Building Bazley's bound for ¹Σg⁺, ³Σu⁺ and ¹Σu⁺ in two electrons on six charges 5/4 (line, R = 1.5 bohr)

Two electrons move in the continuum around fixed point charges: X(1), X(2), X(3), X(4), X(5) and X(6) lie on a line in that order, with spacing R, where R = 1.5. In atomic units Ĥ = h₁ + h₂ + 1/r₁₂, with h = −∇²/2 − (5/4)/r_X(1) − (5/4)/r_X(2) − (5/4)/r_X(3) − (5/4)/r_X(4) − (5/4)/r_X(5) − (5/4)/r_X(6). Energies omit the Coulomb energy among the centres, 5·(25/16)/1.5 + 4·(25/16)/3 + 3·(25/16)/4.5 + 2·(25/16)/6 + (25/16)/7.5 = 9.0625. The point group is D∞h, of whose rotations about the z axis only multiples of 45° are used to sort the states. In each of the sectors ¹Σg⁺ (totally symmetric), ³Σu⁺ (transforming like z) and ¹Σu⁺, the levels are E₀ ≤ E₁ ≤ …, with each multiplet counted once. Which configurations carry the lower bound on E₀?

Bounds are rounded outwards (lower ones down, upper ones up). Gaps and percentages come from the printed numbers.

The states of h below −1.29 are counted by the eigenvalues above 1 of its Birman–Schwinger kernel. Expanding that in 2310 Sturmians, with a bound on the rest, shows that eigenvalue number 24 is at most 0.981, so there are only 23: 5×σg + 4×σu + 3×πu + 2×πg + δg + δu. Gaussian orbitals |i⟩ approximate those, and 3×σg + 2×σu + πg + πu more, marked °, allow for correlation. Bounds on their residuals prove h ≥ Σ eᵢ|i⟩⟨i| − 1.29(1 − P), where P projects on all 32. These are the main ones used below, with their radius about the centre of charge, their mean inverse distance from each kind of centre (which shows where they sit) and their e:

orbital | √⟨r²⟩ | ⟨1/r_X(1)⟩ | ⟨1/r_X(2)⟩ | ⟨1/r_X(3)⟩ | e
1σg | 1.49 | 0.30 | 0.57 | 1.01 | −3.709
1σu | 2.25 | 0.39 | 0.77 | 0.66 | −3.399
2σg | 2.69 | 0.51 | 0.70 | 0.56 | −3.051
2σu | 2.94 | 0.59 | 0.50 | 0.64 | −2.668
1πu | 2.1 | 0.27 | 0.41 | 0.57 | −2.276
3σg | 3.5 | 0.66 | 0.53 | 0.42 | −2.225
1πg | 2.8 | 0.31 | 0.44 | 0.43 | −1.992
4σg | 2.7 | 0.25 | 0.35 | 0.48 | −1.885
4σu | 3.4 | 0.29 | 0.36 | 0.37 | −1.628
7σg° | 2.8 | 0.29 | 0.45 | 0.70 | −1.082

Without repulsion a configuration has its bare energy, the sum of its e. A state with an electron outside P is only known to lie above −3.709 − 1.29 = −4.999, a ceiling on every bound from these orbitals. Bazley's projection restores part of the repulsion: by Cauchy–Schwarz, 1/r₁₂ is at least the operator that is (Q r₁₂ Q)⁻¹ on a set Q of configurations and 0 elsewhere, so that replacement lowers every level. A bound is set either by an eigenvalue of the matrix inside Q or by something left outside. Q starts from the lowest configuration. Each later step adds the lowest one outside if that holds the bound down, and otherwise the one that gains most at that step. The first few give a certificate: with their bare energies D on a diagonal and a rounded matrix M ≥ Q r₁₂ Q, completing squares in D + M⁻¹ − x leaves as many negative ones as there are eigenvalues below x. That is done with the exact M⁻¹ and shown rounded, without terms under 0.0005, and rounding M and x can leave it a little below the table's row for the same configurations. The conclusions use each table's last row, and not these short certificates.

¹Σg⁺ has 8·9/2 (σg⊗σg) + 6·7/2 (σu⊗σu) + 4·5/2 (πu⊗πu) + 3·4/2 (πg⊗πg) + 1·2/2 (δg⊗δg) + 1·2/2 (δu⊗δu) = 75 configurations. From above, 256 correlated Gaussians give −6.8358, which leaves 0.5822 to recover from bare (1σg)².

added to Q | its bare energy | bound set by | E₀ ≥ | recovered
(1σg)² | −3.709 − 3.709 = −7.418 | Q's matrix | −6.886 | 91.4%
1σg 2σg | −3.709 − 3.051 = −6.760 | Q's matrix | −6.877 | 92.9%
(1σu)² | −3.399 − 3.399 = −6.798 | Q's matrix | −6.871 | 94.0%
1σg 4σg | −3.709 − 1.885 = −5.594 | Q's matrix | −6.867 | 94.6%
(1πu)² | −2.276 − 2.276 = −4.552 | Q's matrix | −6.864 | 95.2%
1σu 2σu | −3.399 − 2.668 = −6.067 | Q's matrix | −6.862 | 95.5%
1σg 7σg° | −3.709 − 1.082 = −4.791 | Q's matrix | −6.861 | 95.7%
all 75 |  | Q's matrix | −6.851 | 97.4%

For the first three, with x = −6.872:

rows of M | rows of M⁻¹, to four decimals | diagonal of D + M⁻¹ − x
1.879  −0.596  0.613 | 0.5958  0.0992  −0.0986 | 0.0498
−0.596  2.643  −0.943 | 0.0992  0.4475  0.1311 | 0.5595
0.613  −0.943  2.755 | −0.0986  0.1311  0.4298 | 0.5038

The quadratic form is about 0.559(v₂ + 0.177v₁ + 0.234v₃)² + 0.473(v₃ − 0.258v₁)² + 0.0009v₁². Outside Q nothing is below (2σg)² at −6.102, so E₀ ≥ −6.872, against the table's −6.871.

³Σu⁺ has 8·6 (σg⊗σu) + 4·3 (πu⊗πg) + 1·1 (δg⊗δu) = 61 configurations. From above, 256 correlated Gaussians give −6.7489, which leaves 0.3591 to recover from bare 1σg 1σu.

added to Q | its bare energy | bound set by | E₀ ≥ | recovered
1σg 1σu | −3.709 − 3.399 = −7.108 | Q's matrix | −6.779 | 91.6%
1σu 2σg | −3.399 − 3.051 = −6.450 | Q's matrix | −6.765 | 95.5%
1σg 2σu | −3.709 − 2.668 = −6.377 | Q's matrix | −6.761 | 96.6%
2σg 2σu | −3.051 − 2.668 = −5.719 | Q's matrix | −6.759 | 97.2%
2σu 3σg | −2.668 − 2.225 = −4.893 | Q's matrix | −6.758 | 97.5%
1σu 3σg | −3.399 − 2.225 = −5.624 | Q's matrix | −6.758 | 97.5%
1πu 1πg | −2.276 − 1.992 = −4.268 | Q's matrix | −6.757 | 97.7%
all 61 |  | Q's matrix | −6.754 | 98.6%

For the first three, with x = −6.764:

rows of M | rows of M⁻¹, to four decimals | diagonal of D + M⁻¹ − x
3.05  −0.92  0.51 | 0.3593  0.0786  −0.0460 | 0.0153
−0.92  3.87  −0.57 | 0.0786  0.2830  0.0403 | 0.5970
0.51  −0.57  3.01 | −0.0460  0.0403  0.3476 | 0.7346

The quadratic form is about 0.735(v₃ − 0.063v₁ + 0.055v₂)² + 0.595(v₂ + 0.136v₁)² + 0.0013v₁². Outside Q nothing is below 2σg 2σu at −5.719, so E₀ ≥ −6.764, against the table's −6.761.

¹Σu⁺ has 8·6 (σg⊗σu) + 4·3 (πu⊗πg) + 1·1 (δg⊗δu) = 61 configurations. From above, 256 correlated Gaussians give −6.4943, which leaves 0.6137 to recover from bare 1σg 1σu.

added to Q | its bare energy | bound set by | E₀ ≥ | recovered
1σg 1σu | −3.709 − 3.399 = −7.108 | Q's matrix | −6.556 | 89.9%
1σg 2σu | −3.709 − 2.668 = −6.377 | Q's matrix | −6.540 | 92.6%
1πu 1πg | −2.276 − 1.992 = −4.268 | Q's matrix | −6.536 | 93.2%
1σu 2σg | −3.399 − 3.051 = −6.450 | Q's matrix | −6.533 | 93.7%
1σu 3σg | −3.399 − 2.225 = −5.624 | Q's matrix | −6.531 | 94.0%
1σu 4σg | −3.399 − 1.885 = −5.284 | Q's matrix | −6.529 | 94.3%
1σg 4σu | −3.709 − 1.628 = −5.337 | Q's matrix | −6.526 | 94.8%
all 61 |  | Q's matrix | −6.513 | 97.0%

For the first three, with x = −6.537:

rows of M | rows of M⁻¹, to four decimals | diagonal of D + M⁻¹ − x
1.810  −0.682  −0.192 | 0.6117  0.1447  0.0443 | 0.0407
−0.682  2.889  −0.019 | 0.1447  0.3804  0.0129 | 0.5404
−0.192  −0.019  2.716 | 0.0443  0.0129  0.3714 | 2.6404

The quadratic form is about 2.640(v₃ + 0.017v₁ + 0.005v₂)² + 0.540(v₂ + 0.267v₁)² + 0.0013v₁². Outside Q nothing is below 1σu 2σg at −6.450, so E₀ ≥ −6.537, against the table's −6.536.

Taking out of the full Q every configuration with an orbital of one symmetry lowers the bounds by:

orbitals | ¹Σg⁺ | ³Σu⁺ | ¹Σu⁺
σg | 0.567 (to bare (1σg)²) | 0.354 (to bare 1σg 1σu) | 0.595 (to bare 1σg 1σu)
σu | 0.009 | 0.354 (to bare 1σg 1σu) | 0.595 (to bare 1σg 1σu)
πu | 0.004 | 0.001 | 0.006
πg | under 0.001 | 0.001 | 0.006
δg | under 0.001 | under 0.001 | under 0.001
δu | under 0.001 | under 0.001 | under 0.001

The full bounds took 59 s. In the vector that attains each (uncertified), the slack comes from the projected repulsion and from replacing h by e. Those two parts reach from the unrounded bound up to that vector's own true energy, and so need not add up to the gap to the Gaussians' upper bound. That gap is also given relative to the ionization energy (the ion's ground energy, from a separate trial function, less this level's upper bound: −3.708 + 6.835 = 3.127 for ¹Σg⁺, −3.708 + 6.748 = 3.040 for ³Σu⁺, −3.708 + 6.494 = 2.786 for ¹Σu⁺).

sector | leading weights | true − projected repulsion | ⟨h₁ + h₂⟩ − bare | gap
¹Σg⁺ | (1σg)² 0.835, (1σu)² 0.088, 1σg 2σg 0.072 | 0.4744 − 0.4581 = 0.0163 | 0.0024 | 0.0152 (0.49%)
³Σu⁺ | 1σg 1σu 0.966, 1σu 2σg 0.026, 1σg 2σu 0.0064 | 0.3324 − 0.3305 = 0.0019 | 0.0029 | 0.0051 (0.17%)
¹Σu⁺ | 1σg 1σu 0.866, 1σg 2σu 0.088, 1σu 2σg 0.040 | 0.5166 − 0.4952 = 0.0214 | 0.0031 | 0.0187 (0.67%)